Rydberg blockade on a 21-site fragment of the simple cubic lattice, at detuning Δ = 6

Among 21 atoms, the blockaded pairs are 1–2, 1–3, 1–7, 2–4, 2–8, 3–4, 3–10, 4–5, 4–6, 4–11, 5–12, 6–14, 7–8, 7–10, 8–9, 8–11, 8–16, 9–12, 10–11, 10–13, 10–17, 11–12, 11–14, 11–18, 12–15, 12–19, 13–14, 14–15, 14–20, 15–21, 16–18, 17–18, 18–19, 18–20, 19–21, 20–21. No such pair may be doubly excited. In units of half the Rabi frequency, H = −Σ σˣᵢ − Δk on the allowed configurations, where k counts excited atoms and Δ = 6. Bound the lowest energy E₀.

Bounds, including those on Hψ/ψ, ⟨k⟩ and the cliques' levels, are rounded outwards (lower ones down, upper ones up) unless marked ≈. Widths come from the printed bounds.

Keeping the blockade only inside the cliques {1,2}, {3,10}, {4,6}, {5}, {7,8}, {9}, {11,12}, {13,14}, {15}, {16}, {17,18}, {19,21}, {20} enlarges the space, which can only lower the energy. Each clique is then a superatom whose drive grows as √size, with lowest level −(6 + √(36 + 4×2))/2 > −6.317 and −(6 + √(36 + 4×1))/2 > −6.163, so E₀ ≥ −8×6.317 − 5×6.163 = −81.351.

Off-diagonal elements are ≤ 0, so E₀ ≥ min Hψ/ψ for any ψ > 0 (Barta). The N(k) configurations with k excitations leave at most F(k) atoms free to be excited. Take ψ = 3.8ᵏ. Then Hψ/ψ (last column) is lowest for an excited set that leaves the most free:
k | N | F | −k/3.8 − 6k − 3.8F ≥
0 | 1 | 21 | −79.8
1 | 21 | 18 | −74.67
2 | 174 | 16 | −73.33
3 | 751 | 14 | −71.99
4 | 1886 | 12 | −70.66
5 | 2968 | 11 | −73.12
6 | 3179 | 9 | −71.78
7 | 2551 | 8 | −74.25
8 | 1631 | 6 | −72.91
9 | 818 | 5 | −75.37
10 | 306 | 4 | −77.84
11 | 80 | 2 | −76.5
12 | 13 | 1 | −78.96
13 | 1 | 0 | −81.43
So this ψ gives E₀ ≥ −81.43. From above, ψ = 6.3ᵏ weights the rows by N×39.69ᵏ, mostly k = 11 (3.7%), k = 12 (23.7%) and k = 13 (72.3%). The unrounded weights give ⟨k⟩ ≥ 12.678, so E₀ ≤ −(6 + 2/6.3)⟨k⟩ ≤ −80.09.

Now let ψ be any function of k. Barta gives E₀ ≥ −80.14 if every ratio r(k) = ψ(k+1)/ψ(k) has F(k)r(k) ≤ 80.14 − 6k − k/r(k−1). Rounding each down:
  r(0) = 80.14/21 → 3.816
  r(1) = (80.14 − 6 − 1/3.816)/18 → 4.104
  r(2) = (80.14 − 12 − 2/4.104)/16 → 4.228
  r(3) = (80.14 − 18 − 3/4.228)/14 → 4.387
  r(4) = (80.14 − 24 − 4/4.387)/12 → 4.602
  r(5) = (80.14 − 30 − 5/4.602)/11 → 4.459
  r(6) = (80.14 − 36 − 6/4.459)/9 → 4.754
  r(7) = (80.14 − 42 − 7/4.754)/8 → 4.583
  r(8) = (80.14 − 48 − 8/4.583)/6 → 5.065
  r(9) = (80.14 − 54 − 9/5.065)/5 → 4.872
  r(10) = (80.14 − 60 − 10/4.872)/4 → 4.521
  r(11) = (80.14 − 66 − 11/4.521)/2 → 5.853
  r(12) = (80.14 − 72 − 12/5.853)/1 → 6.089
and finally 80.14 − 78 − 13/6.089 ≈ 0.0050 ≥ 0. This is a tridiagonal eigenproblem with squared off-diagonals (k+1)F(k) = 21, 36, 48, 56, 60, 66, 63, 64, 54, 50, 44, 24, 13. Rayleigh's upper bound replaces F(k) by its mean (k+1)N(k+1)/N(k), giving 21, 2²×174/21 ≈ 33.1, 3²×751/174 ≈ 38.8, 4²×1886/751 ≈ 40.2, 5²×2968/1886 ≈ 39.3, 6²×3179/2968 ≈ 38.6, 7²×2551/3179 ≈ 39.3, 8²×1631/2551 ≈ 40.9, 9²×818/1631 ≈ 40.6, 10²×306/818 ≈ 37.4, 11²×80/306 ≈ 31.6, 12²×13/80 ≈ 23.4, 13²×1/13 ≈ 13.0.

Or each excited atom brings its own factor:
atoms | neighbours | factor | true occupation ≈
5, 6, 9, 13, 16, 17 | 5: {4,12} | 6.01 | 0.97
1, 21 | 1: {2,3,7} | 0.25 | <0.0001
2, 3, 7, 15, 19, 20 | 2: {1,4,8} | 6.01 | 0.97
4, 8, 10, 12, 14, 18 | 4: {2,3,5,6,11} | 0.25 | <0.0001
11 | 11: {4,8,10,12,14,18} | 6.01 | 0.97
Of the 14,380 configurations, none is worse than the first of these three:
  {2,3,5,6,7,9,11,13,15,16,17,19,20} excited, none free: −78 − 13/6.01 ≥ −80.164
  none excited, all free: −8×0.25 − 13×6.01 ≥ −80.130
  {2,3,5,6,7,9,11,13,15,16,17,19} excited, {20} free: −72 − 12/6.01 − 6.01 ≥ −80.007
So E₀ ≥ −80.164, against −81.43 with one factor.

Barta's and Rayleigh's bounds, each optimized separately, with parameters counted after symmetry and widths relative to the 2.109612 that driving provably gains below −78:
  ψ(k), from the two tridiagonal eigenvalues (13 parameters): [−80.1363, −80.0946], 2.0%
  a factor per excited atom (5 parameters, 0.1 s): [−80.1620, −80.1096], 2.5%
  × a function of k (17 parameters, 0.1 s): [−80.10997, −80.10961], 0.017%
  × a factor per free atom (22 parameters, 0.1 s): [−80.109647, −80.109612], 0.0017%
  × second-neighbour pair factors (31 parameters, 0.3 s): [−80.109620, −80.109612], <0.001%
  eigenvector (all 14,380 configurations): [−80.109613, −80.109612]

With 31 parameters, the ψ found by minimizing ⟨H⟩ has min Hψ/ψ ≈ −97.22, while Barta's best ψ has ⟨H⟩ ≈ −80.109612.

Eigenvectors also give E₀ ≥ −76.9464 at Δ = 5.75 and −83.2794 at 6.25. By concavity in Δ, the ground state's ⟨k⟩ lies between 4(80.109612 − 76.9464) = 12.652848 and 4(83.2794 − 80.109612) = 12.679152. So a measurement finds the one maximum independent set with probability ≥ ⟨k⟩ − 12 ≥ 0.652848 (numerically 0.71).